Moment hierarchy for a compass–Γ-type model on a six-coordinated tetragonal net, K = (−1, −1), Γ = 1

Spins 1/2 with Pauli matrices σ = (X, Y, Z) sit on an infinite six-coordinated tetragonal net. Its 3D cell has four sites (A1 to A4), and A1(0,0,1) is A1 shifted by (0,0,1) cells. Each cell's twelve bonds form two symmetry classes:
class 1, K₁ = −1: x-bonds A1–A1(0,0,1), A2–A2(0,0,1), A3–A3(0,0,1), A4–A4(0,0,1) (making chains)
class 2, K₂ = −1: y-bonds A1–A2(0,−1,−2), A1–A3, A2–A4, A3–A4(0,−1,1); z-bonds A1–A2, A1–A3(−1,0,−1), A2–A4(−1,0,2), A3–A4 (making separate nets)
H = Σ K σᵞᵢσᵞⱼ + Γ Σ (σᵅᵢσᵝⱼ + σᵝᵢσᵅⱼ) counts each bond once, with Γ = 1. Here γ is the bond's own axis, and α and β are the other two. Bound the ground-state energy per site, e.

Bounds and proved ranges are rounded outwards (lower ends down, upper ends up). Gaps and percentages come from the printed numbers.

Let k₁, k₂ be the means of ⟨σᵞσᵞ⟩ over each class and g₁, g₂ those of ⟨σᵅσᵝ + σᵝσᵅ⟩ over each class. Then e = −k₁ − 2k₂ + g₁ + 2g₂. A symmetry that permutes the bonds' axes permutes X, Y and Z with them, by a rotation that includes time reversal if the permutation is odd. One bond is diagonal in Bell states, with levels 1, 1, −3, 1. Term by term, e ≥ −3 × 3 = −9.0000.

Any state bounds e from above. These repeat a unit along the given cell vectors, perhaps with commuting or disjoint gates on top, so that interval arithmetic can evaluate them on the infinite lattice.
optimized unit | repeated by | e ≤
eight unentangled spins | (1,1,0) (1,−1,−1) (0,0,1) | −2.5615
eight spins with 24 commuting gates exp(−iθSᶻSᶻ), one a bond, in local axes | (1,1,0) (1,−1,−1) (0,0,1) | −3.0700
one 16-site cluster | (1,1,0) (1,−1,−1) (0,0,2) | −2.8893
one 16-site cluster joined by four 4-site gates | (1,1,0) (1,−1,−1) (0,0,2) | −3.0702

The matrix ⟨P†Q⟩ over any list of operators is positive semidefinite in every state. A ground state averaged over symmetries keeps its energy, so entries can be equated under translations and 16 point operations, and many vanish or coincide by spin symmetries and time reversal. Optimizing over the remaining entries, or moments, is a semidefinite program, whose dual certificate is verified in interval arithmetic. The list is centred on A1, with 1 included, and reach is the sum of an operator's sites' distances from the centre, in bonds. For example, with A1, A1(0,0,1), A3, A2 as sites 0 to 3, the matrix's real part includes
P \ Q | X₀ | X₁ | Y₃ | iZ₀Y₂ | iZ₀Z₁
X₀ | 1 | k₁ | (1/2)g₂ | k₂ | (1/2)g₁
X₁ | k₁ | 1 | ⟨X₁Y₃⟩ | 0 | (1/2)g₁
Y₃ | (1/2)g₂ | ⟨X₁Y₃⟩ | 1 | 0 | 0
iZ₀Y₂ | k₂ | 0 | 0 | 1 | ⟨Z₁Y₂⟩
iZ₀Z₁ | (1/2)g₁ | (1/2)g₁ | 0 | ⟨Z₁Y₂⟩ | 1

rung | operators added (how many) | moments | e ≥ | relative gap to −3.0702 | uncertified k₁, k₂, g₁, g₂ | seconds
1 | X, Y, Z to reach 1 (21); H's own bond strings to reach 1 (18) | 42 | −4.2919 | 40% | 0.42, 0.46, −0.97, −1.00 | <0.1
2 | X, Y, Z to reach 2 (81) | 265 | −4.1829 | 36% | 0.41, 0.43, −0.94, −0.99 | 0.2
3 | other Pauli strings on bonds to reach 1 (36) | 265 | −3.5101 | 14% | 0.41, 0.34, −0.77, −0.82 | 0.2
4 | X, Y, Z to reach 3 (243); H's own bond strings to reach 3 (108) | 2160 | −3.4036 | 11% | 0.41, 0.32, −0.74, −0.80 | 8

Starting from rung 3's −3.5101, each group of operators is either dropped or extended by one shell, and the extensions' gains were used to choose rung 4:
operators | e ≥ if dropped | next reach (how many) | moments | e ≥ if extended
X, Y, Z | −4.0400 | 3 (243) | 884 | −3.4064
H's own bond strings | −3.5379 | 3 (108) | 1541 | −3.5044
other Pauli strings on bonds | −4.1829 | not run | – | –
Dropping other Pauli strings on bonds costs most, 0.6728 or 153% of that rung's gap. Of the extensions that were run, that of X, Y, Z gains most, 0.1037 or 24% of that rung's gap.

Rung 4 raises the −9.0000 found by hand to −3.4036, with a separate certificate that isn't printed. So −3.4036 ≤ e ≤ −3.0702, which is 0.5087 to 0.8421 below the unentangled state's −2.5615. Diagonalizing 16 sites with periods (1,0,0) (0,1,0) (0,0,4) gives an uncertified −2.7239, which the upper bound rules out for the infinite lattice. Minimizing and maximizing a mean under rung 3 and e ≤ −3.0702 bounds it too.
symmetry-averaged mean | rung 4, uncertified | best trial state | proved range
k₁ | 0.406 | 0.433 | −0.139 to 0.764
k₂ | 0.325 | 0.253 | 0.027 to 0.561
g₁ | −0.741 | −0.611 | not run
g₂ | −0.803 | −0.760 | −0.993 to −0.322

At other values of Γ, rung 3 and a state with commuting gates, its repeating unit and angles chosen afresh for each row, give these bounds, beside the rung's uncertified means:
Γ | e ≥ | e ≤ | relative gap | k₁ | k₂ | g₁ | g₂
0.25 | −1.8481 | −1.5643 | 18% | 0.48 | 0.45 | −0.54 | −0.65
0.5 | −2.3527 | −2.0367 | 16% | 0.45 | 0.41 | −0.67 | −0.75
0.75 | −2.9159 | −2.5438 | 15% | 0.43 | 0.37 | −0.73 | −0.80
1.25 | −4.1212 | −3.6076 | 14% | 0.39 | 0.32 | −0.79 | −0.84
1.5 | −4.7426 | −4.1524 | 14% | 0.38 | 0.30 | −0.80 | −0.85
2 | −6.0030 | −5.2548 | 14% | 0.36 | 0.28 | −0.82 | −0.86